Frustrated O(5) quantum rotors on the kagome lattice

Each site of the infinite kagome lattice (corner-sharing triangles) has a unit vector n with 5 components, whose squared angular momentum L² has levels l(l + 3). A site has 4 neighbours.
H = ½ Σ L_i² + (3/2) Σ_⟨ij⟩ n_i·n_j.
Bound the ground-state energy per site, e.

Bounds are rounded outwards (lower ones down, upper ones up). Gaps come from the printed bounds.

Write the coupling as −3n·γn, where the matrix γ has −1/4 on bonds. Since (Σ n)² ≥ 0 on each triangle, −1 ≤ γ ≤ 1/2, and dropping L² gives e ≥ −3/2. Next give each bond the share |γ_ij| of its ends' kinetic energy. Its ground state is rotation invariant, and there it is |γ_ij| times the pendulum L² − 6 cos θ, with cos θ = −n_i·n_j, which is tridiagonal on the zonal harmonics C_l, since cos θ C_l = ((l + 3)C_(l+1) + l C_(l−1))/(2l + 3). Its off-diagonal entries are negative, so putting any positive numbers in place of the C_l bounds it by the least ratio of a row's value to its C_l. Successive ratios C_l/C_(l−1) = 0.252, 0.155, 0.105, 0.085, 1, 1, … give at least −1.512. The shares add up to ½ per site, so e ≥ −0.756.

Completing a square gives L_i² ≥ div F_i − F_i² for any tangent field F_i. For a matrix B = b(γ), let F_i be the part of (Bn)_i tangent to the sphere, and s = n_i·(Bn)_i. Then L_i² ≥ 4(B_ii − s) + s² − (Bn)_i², and s² − 4s ≥ −4. What is left of H is a quadratic form in unit vectors, which its extreme eigenvalue bounds, so
e ≥ 2 tr b − 2 − ½ max(b² + 6γ),
with the trace taken per site and the maximum over −1 ≤ γ ≤ 1/2. Closed walks give tr γ² = 4/4² = 1/4, tr γ³ = −4/4³ = −1/16, tr γ⁴ = 28/4⁴, tr γ⁵ = −60/4⁵ and tr γ⁶ = 264/4⁶, while tr γ = 0.
b = 2.24 − 1.18γ has tr b = 2.24 and b² + 6γ = 5.0176 + 0.7136γ + 1.3924γ² ≤ 5.723, so e ≥ −0.382.
b = 2.3 − 1.35γ − 0.31γ² has tr b = 2.2225 and b² + 6γ = 5.29 − 0.21γ + 0.3965γ² + 0.837γ³ + 0.0961γ⁴ ≤ 5.396, so e ≥ −0.253.
b = 2.29 − 1.33γ − 0.42γ² − 0.15γ³ has tr b ≈ 2.19438 and b² + 6γ = 5.2441 − 0.0914γ − 0.1547γ² + 0.4302γ³ + 0.5754γ⁴ + 0.126γ⁵ + 0.0225γ⁶ ≤ 5.254, so e ≥ −0.239.
The spherical model's b = √(5.22 − 6γ) has tr b ≥ 2.1895 by Gauss quadrature, so e ≥ −0.231.

From above, independent rotors with |ψ|² = exp(κ cos θ), about axes that sum to zero on each triangle, have ⟨cos θ⟩ = m(κ) = I_(5/2)(κ)/I_(3/2)(κ) and energy ½κm − (3/2)m². No κ that was tried goes below 0. Let |ψ|² be the distribution of the directions of Gaussian vectors, each component with covariance R = (3 + 3.5 − 6γ)^(−1/2). Their correlation ρ ≤ −0.1089 across bonds gives ⟨n_i·n_j⟩ = (128/(45π))ρ ₂F₁(½, ½; 7/2; ρ²) ≤ −0.09868. The kinetic energy is ⅛ of the Fisher information under rotations, which forgetting the lengths can't raise. So it is at most (5/2)(R_ii (R⁻¹)_ii − 1) ≤ 0.1360, and e ≤ 0.1360 − 3 × 0.09868 ≤ −0.160.

The table collects the lower bounds, by the degree of b. Gaps to −0.160 are relative to the best trial state's |e|, 0.160.
method | e ≥ | gap | seconds
single bonds | −0.756 | 373% | –
degree 1 | −0.382 | 139% | 0.005
degree 2 | −0.253 | 58% | 0.009
degree 3 | −0.239 | 49% | 0.01
degree 5 | −0.232 | 45% | 0.01
degree 8 | −0.231 | 44% | 0.06
square root | −0.231 | 44% | 0.09
So −0.231 ≤ e ≤ −0.160. Second-order perturbation theory gives −(2 × 9/4)/20 ≈ −0.225, which isn't excluded.

With N components, the coupling scaled as N(N − 1), and the better lower bound's gap relative to the size of the upper bound:
N | factor | e ≥ (bonds) | e ≥ (square root) | e ≤ | state | gap
2 | 0.1 | −0.0792 | −0.0331 | −0.0122 | Gaussian | 171%
3 | 0.3 | −0.233 | −0.080 | −0.042 | Gaussian | 90%
9 | 3.6 | −2.682 | −0.764 | −0.625 | Gaussian | 22%
16 | 12 | −8.842 | −2.434 | −2.178 | Gaussian | 12%
32 | 49.6 | −36.30 | −9.79 | −9.26 | Gaussian | 5.7%